Weighted cluster bounds for the extended Hubbard model on a chain with four-rings, pentagons and four sites per cell at n = 1/2

Spin-½ electrons move on an infinite one-dimensional lattice with sites A, B, C and D in each cell. Each cell's bonds, with the far end's cell offset in brackets, are of four types:
  α: A–B, A–C
  β: B–D, C–D
  γ: B–C(1)
  δ: C–D(1), D–B(1)
Coordination numbers are 2 for A, and 4 for B, C and D.

  H = Σ_bonds [−t T_ij + V n_i n_j] + Σ_sites U d_i,

with T_ij = Σ_σ (c†_iσ c_jσ + h.c.), n_i = n_i↑ + n_i↓ and d_i = n_i↑ n_i↓. Here t = 1, V = 1 and U = 16. There are n = 1/2 electrons per site, or 2 per cell, and e is the ground-state energy per site. How well do clusters of 2 to 8 sites bound e from below?

Bounds are rounded outwards (lower ones down, upper ones up), and levels are rounded down unless marked “about”. Unless stated otherwise, gaps and percentages come from the printed numbers.

Single bonds. Sharing each site's terms equally among its bonds writes H as a sum of two-site operators h.
  α, 2 per cell (1 = A, 2 = B): h = −T_12 + n_1 n_2 + 8 d_1 + 4 d_2. With N = 0 to 4 electrons the lowest levels are 0, −1, 0.2147, 8 − √5 ≥ 5.7639 and 16.
  β, 2 per cell (1 = B, 2 = D): h = −T_12 + n_1 n_2 + 4(d_1 + d_2). The levels are 0, −1, 0, 5 and 12.
  γ, 1 per cell (1 = B, 2 = C): the same h as β.
  δ, 2 per cell (1 = C, 2 = D): the same h as β.
The minima add, so e ≥ [2 × (−1) + 2 × (−1) − 1 + 2 × (−1)]/4 = −1.7500.

Upper bounds come from trial states. Uncorrelated sites, filled at random so as to minimize just the on-site terms, have energy 0.4375. A Hartree–Fock state (local spins up to 0.36, a net spin of 0.25 per site) gives e ≤ −0.4607. Matrix-product states of bond dimension 16, 40 and 100 give e ≤ −0.5446, −0.5582 and −0.5621. A gap is the distance from a lower bound to −0.5621, relative to the energy 0.4375 + 0.5621 = 0.9996 gained over the uncorrelated sites.

Anderson's clusters. Averaging a ground state over the lattice's symmetries keeps its energy and gives equivalent terms equal means. The equivalent sites are B ~ C. So if a cluster operator h has the same total coefficient, for each type of term, as one cell of H − μ Σ n_i, then 4e − 2μ = ⟨h⟩, which is at least the lowest level λ of h over all sectors of particle number and Sᶻ. Each bound has its own best μ, and a cluster's means refer to a mixture of the lowest states of h with the right density. Several clusters (I, II, …) may share h, and then their λ add. In equal sharing, each of them counts once for every symmetric copy that it has per cell. The table gives the lower bound on e when each total is shared equally, and when the shares are optimized. Sites are named by position, so B1 is site B of cell 1.
row | sites | shape | bonds | largest sector | equal weights | optimized | gap | seconds
(a) | A0 B0 D0; B0 C1 D2 | path; path | 1α 1β; 1γ 1δ | 9 | −1.2416 | −1.2131 | 65% | <0.1
(b) | A0 B0 D0 B1; A0 B0 C0 C1 | path; path | 1α 1β 1δ; 2α 1γ | 36 | −1.2456 | −1.1790 | 62% | 0.1
(c) | A0 B0 D0 C1; A0 B0 C0 D1 | star; path | 1α 1β 1γ; 2α 1δ | 36 | −1.2946 | −1.1577 | 60% | 0.1
(d) | A0 B0 C0 C1 D1 | 5-ring | 2α 1β 1γ 1δ | 100 | −0.9775 | −0.9622 | 40% | <0.1
(e) | B0 A1 C1 D1 D2 | star | 1α 1β 1γ 1δ | 100 | −0.9888 | −0.9264 | 36% | <0.1
(f) | A0 B0 C0 D0 C1 D1 | 4-ring, two 5-rings | 2α 3β 1γ 1δ | 400 | −0.8561 | −0.8214 | 26% | 0.3
(g) | B0 A1 B1 C1 D1 D2 | 4-ring, two dangling sites | 2α 2β 1γ 1δ | 400 | −0.9500 | −0.8483 | 29% | 0.4
(h) | A0 B0 C0 D0 B1 C1 D1 | two 4-rings, three 5-rings | 2α 4β 1γ 2δ | 1225 | −0.8534 | −0.7930 | 23% | 1
(i) | B0 D0 A1 B1 C1 D1 C2 | 4-ring, two 5-rings, one dangling site | 2α 3β 2γ 1δ | 1225 | −0.8652 | −0.7706 | 21% | 1
(j) | A0 B0 C0 D0 A1 B1 C1 D1 | three 4-rings, four 5-rings | 4α 4β 1γ 2δ | 4900 | −0.7879 | −0.7668 | 20% | 6
(k) | B0 D0 A1 B1 C1 D1 C2 D2 | 4-ring, four 5-rings | 2α 4β 2γ 2δ | 4900 | −0.7635 | −0.7046 | 14% | 7
With equal weights (b), (c) and (i) each lose to some smaller cluster. At equal size, optimized (e) beats (d), (i) beats (h) and (k) beats (j) despite having fewer bonds.

Number the sites as listed, from 1. Row (a) has bonds α 12, β 23 in I and γ 12, δ 23 in II. Its optimized weights, at μ = 0.32, round to
  h on I = −2 T_12 − 2 T_23 + 16 d_1 + 17.19 d_2 + 9.7 d_3 + 2 n_1 n_2 + 2 n_2 n_3 − 0.32 n_1 − 0.44 n_2 − 0.3 n_3.
  h on II = −T_12 − 2 T_23 + 4.03 d_1 + 10.78 d_2 + 6.3 d_3 + n_1 n_2 + 2 n_2 n_3 − 0.14 n_1 − 0.06 n_2 − 0.02 n_3.
With 0, 1, 2, … electrons the lowest levels are about 0.00, −3.204, −3.206, 0.99, 12.74, 31.04, 56.77 on I; 0.00, −2.289, −2.285, 0.32, 5.14, 15.30, 32.67 on II. The proved minima give e ≥ [−3.2062 − 2.2887 + 0.32 × 2]/4 ≥ −1.2138. A separate certificate, not shown, has less rounded coefficients, and its own minima over all particle numbers give −1.2131.

Row (e) has bonds α 23, β 34, γ 13, δ 35. Its optimized weights, at μ = 1.48, round to
  h = −2 T_23 − 2 T_34 − T_13 − 2 T_35 + 16 d_2 + 1.76 d_1 + 30.24 d_3 + 8 d_4 + 8 d_5 + 2 n_2 n_3 + 2 n_3 n_4 + n_1 n_3 + 2 n_3 n_5 − 1.48 n_2 − 0.66 n_1 − 2.3 n_3 − 0.74 n_4 − 0.74 n_5.
The levels are about 0.00, −5.31, −6.666, −6.665, −6.29, −4.97, −0.44, 7.57, 19.53, 37.77, 80.16. The proved minimum gives e ≥ [−6.6656 + 1.48 × 2]/4 = −0.9264.

Row (f) has bonds α 12 13, β 24 34 56, γ 25, δ 36. Its optimized weights, at μ = 1.33, round to
  h = −0.93 T_12 − 1.07 T_13 − 0.51 T_24 − 0.6 T_34 − 0.89 T_56 − T_25 − 2 T_36 + 16 d_1 + 9.95 d_2 + 16.98 d_3 + 5.07 d_5 + 4.09 d_4 + 11.91 d_6 + 0.19 n_1 n_2 + 1.81 n_1 n_3 + 0.25 n_2 n_4 + 1.75 n_3 n_4 + n_2 n_5 + 2 n_3 n_6 − 1.33 n_1 − 0.45 n_2 − 2.03 n_3 − 0.18 n_5 − 0.97 n_4 − 0.36 n_6.
The levels are about 0.00, −3.93, −5.941, −5.947, −5.932, −4.53, −1.14, 4.11, 10.55, 22.99, 37.30, 54.76, 81.36. The proved minimum gives e ≥ [−5.9467 + 1.33 × 2]/4 ≥ −0.8217. A separate certificate with less rounded coefficients gives −0.8214.

Row (i) has bonds α 34 35, β 12 46 56, γ 15 47, δ 24. In its certificate, at μ = 1.31, h is the sum over rows of the coefficient times the average of the operators.
operators | equal share | mean at equal shares (uncertified) | optimized coefficient, rounded
T_ij on α bonds, total −2:
  T_34 | 1/2 | 0.54 | −1.32
  T_35 | 1/2 | 0.80 | −0.68
T_ij on β bonds, total −2:
  T_12 | 1/3 | 0.63 | −0.72
  T_46 | 1/3 | 0.44 | −0.86
  T_56 | 1/3 | 0.66 | −0.42
T_ij on γ bonds, total −1:
  T_15 | 1/2 | 0.30 | −0.47
  T_47 | 1/2 | 0.41 | −0.53
d_i on B and C, total 32:
  d_1 | 1/4 | 0.001 | 2.54
  d_4 | 1/4 | 0.01 | 23.08
  d_5 | 1/4 | 0.01 | 5.81
  d_7 | 1/4 | 0.0006 | 0.57
d_i on D, total 16:
  d_2 | 1/2 | 0.01 | 10.77
  d_6 | 1/2 | 0.002 | 5.23
n_i n_j on α bonds, total 2:
  n_3 n_4 | 1/2 | 0.15 | 1.84
  n_3 n_5 | 1/2 | 0.08 | 0.16
n_i n_j on β bonds, total 2:
  n_1 n_2 | 1/3 | 0.08 | −0.01
  n_4 n_6 | 1/3 | 0.13 | 1.82
  n_5 n_6 | 1/3 | 0.10 | 0.19
n_i n_j on γ bonds, total 1:
  n_1 n_5 | 1/2 | 0.10 | 0.09
  n_4 n_7 | 1/2 | 0.33 | 0.91
n_i on B and C, total −2.62:
  n_1 | 1/4 | 0.32 | 0.2
  n_4 | 1/4 | 0.41 | −2.36
  n_5 | 1/4 | 0.42 | −0.18
  n_7 | 1/4 | 0.89 | −0.28
n_i on D, total −1.31:
  n_2 | 1/2 | 0.52 | −0.34
  n_6 | 1/2 | 0.43 | −0.97
The terms that leave no choice add −2 T_24 + 16 d_3 + 2 n_2 n_4 − 1.31 n_3.
The levels are about 0.00, −4.32, −5.698, −5.703, −5.705, −5.51, −4.98, −4.27, −1.36, 2.93, 9.14, 16.27, 29.70, 47.31, 81.52. The proved minimum gives e ≥ [−5.7052 + 1.31 × 2]/4 = −0.7713. A separate certificate with less rounded coefficients gives −0.7706. Equal weights let ⟨n_7⟩ exceed ⟨n_1⟩ by 0.57, and the optimum brings both to about 0.48.

Reweighting (i) gains 0.0946, or 31% of its gap at equal weights. By the unrounded bounds of separate runs, reweighting only n_i gives 25% of that gain, only n_i n_j gives 17%, only d_i gives 13% and only T_ij gives 12%. Reweighting all but n_i gives 61%, all but n_i n_j gives 89%, all but d_i gives 58% and all but T_ij gives 84%.

The gap 0.2085 of (i) splits among the terms of H by the difference of their uncertified means:
term | coefficient per site | mean in the bound | in the best trial state | part of the gap
T_ij on β bonds | −0.5 | 0.57007 | 0.67260 | −0.0513
T_ij on γ bonds | −0.25 | 0.47739 | 0.13749 | 0.0850
T_ij on δ bonds | −0.5 | 0.74618 | 0.29603 | 0.2251
d_i on B and C | 8 | 0.00560 | 0.00236 | −0.0259
n_i n_j on α bonds | 0.5 | 0.18683 | 0.15774 | −0.0145
n_i n_j on β bonds | 0.5 | 0.15337 | 0.10087 | −0.0263
n_i n_j on γ bonds | 0.25 | 0.18297 | 0.12193 | −0.0153
n_i n_j on δ bonds | 0.5 | 0.10352 | 0.16242 | 0.0295
Three smaller terms, not listed, make up 0.0022.

Result: −0.7046 ≤ e ≤ −0.5621, a gap of 14%. The lower bound comes from row (k), by a separate certificate that is not shown. The best mean-field energy found, −0.4607, is too high by 0.1014 to 0.2439.